A one-dimensional cluster A₅B with contact forces

The real line holds five bosons A of mass 3 and one particle B of mass 4. H = Σpᵢ²/2mᵢ + Σgᵢⱼδ(xᵢ − xⱼ) over 15 pairs (ħ = 1), where g(AA) = −3 and g(AB) = −1. Is A₅B stable, and where is the bottom E of its spectrum?

Decimal bounds, including those on the margin of stability, are rounded outwards (lower ones down, upper ones up). Percentages come from the printed bounds.

A pair of reduced mass μ has the cusp exp(−κ|x|), with κ = −μg: κ(AA) = 3 × 3/2 = 9/2 and κ(AB) = 1 × 12/7 = 12/7. So A₂ is bound at −½ × 9/2 × 3 = −27/4 and AB is bound at −½ × 12/7 × 1 = −6/7.

Hall–Post: the internal kinetic energy is the sum of the pairs' relative ones with weights (mᵢ + mⱼ)/19, and each weight divides that pair's energy. That gives E ≥ −10 × (27/4)/(6/19) − 5 × (6/7)/(7/19) = −44175/196 ≥ −225.3827.

Barta: E is at least the least Hψ/ψ of any positive ψ. The product ψ of the 15 cusps cancels every δ, and decays in each gap at the rate a = Σκ of the pairs spanning it. With vᵢ = −∂ᵢ ln ψ/mᵢ, the three orderings up to reflection have
ordering | a | v | Hψ/ψ = −Σ½mv² | probability
AAAAAB | 138/7, 213/7, 225/7, 174/7, 60/7 | −46/7, −25/7, −4/7, 17/7, 38/7, 15/7 | −3174/49 − 1875/98 − 24/49 − 867/98 − 2166/49 − 450/49 = −7185/49 | 1633/2923
AAAABA | 138/7, 213/7, 225/7, 174/7, 138/7 | −46/7, −25/7, −4/7, 17/7, 9/7, 46/7 | −3174/49 − 1875/98 − 24/49 − 867/98 − 162/49 − 3174/49 = −7905/49 | 710/2923
AAABAA | 138/7, 213/7, 225/7, 213/7, 138/7 | −46/7, −25/7, −4/7, 3/7, 25/7, 46/7 | −3174/49 − 1875/98 − 24/49 − 18/49 − 1875/98 − 3174/49 = −8265/49 | 580/2923
The least value, in AAABAA, proves E ≥ −8265/49 ≥ −168.6735. The probabilities go as 1/Πa, and averaging gives E ≤ −40035/259 ≤ −154.5752.

The v need not be a gradient. Squaring ∂ᵢ + mᵢvᵢ proves E ≥ −max Σ½mv² whenever the separation speeds of two neighbours, before and after their exchange, add up to at least −2g: 6 for AA and 2 for AB. The optimum rounds to this, with v reversed and negated in mirror images.
ordering | v | Σ½mv²
AAAAAB | −6.76, −3.76, −0.76, 2.24, 5.24, 2.85 | 155.577
AAAABA | −6.59, −3.59, −0.59, 2.41, 1.71, 6.1 | 155.3718
AAABAA | −6.43, −3.43, −0.43, 0.57, 3.27, 6.27 | 155.60055
In AAAAAB, for instance, AA has 2 × 3 = 6 and AB has −2.39 + 4.39 = 2 with AAAABA. Hence E ≥ −155.60055.

For an upper bound, let the rate in a gap depend freely on the two groups that it separates: a = 19.6 for A–A₄B, 10.8 for B–A₅, 30.5 for A₂–A₃B, 26.1 for AB–A₄ and 32.7 for A₃–A₂B.
ordering | probability, rounded to sum to 1 | v | Σ½mv² | contacts Σga
AAAAAB | 0.4944 | −98/15, −109/30, −11/15, 2.2, 5.1, 2.7 | 145.5 | −58.8 − 91.5 − 98.1 − 78.3 − 10.8 = −337.5
AAAABA | 0.2725 | −98/15, −109/30, −11/15, 2.2, 1.625, 98/15 | 161.2 | −58.8 − 91.5 − 98.1 − 26.1 − 19.6 = −294.1
AAABAA | 0.2331 | −98/15, −109/30, −11/15, 0.55, 109/30, 98/15 | 169.1 | −58.8 − 91.5 − 32.7 − 30.5 − 58.8 = −272.3
The unrounded entries give E ≤ −155.2079, and sums of 3, 8 and 24 such functions, which lack in–out correlation between identical particles, give −155.2285, −155.2565 and −155.2753 (0.80 s).

Against E ≤ −155.2753, relative gaps are 45% for Hall–Post, 8.6% for Barta and 0.16% for the unrounded v, whose bound is −155.5241 (10 ms). Uncertified, the optimum's multipliers (and the trial state) give probability 0.461 (0.488) to AAAAAB, 0.287 (0.275) to AAAABA and 0.252 (0.237) to AAABAA, while ⟨δ⟩ is 9.28 (9.27) for AA and 6.54 (6.51) for AB.

The same bound on the fragments gives thresholds of −135 for B + A₅, at least −80.6659 for A + A₄B, −957/14 for AB + A₄, at least −41.1858 for A₂ + A₃B and at least −37.0834 for A₃ + A₂B. So A₅B is stable, by at least 20.2753 and at most 20.5241, against B + A₅.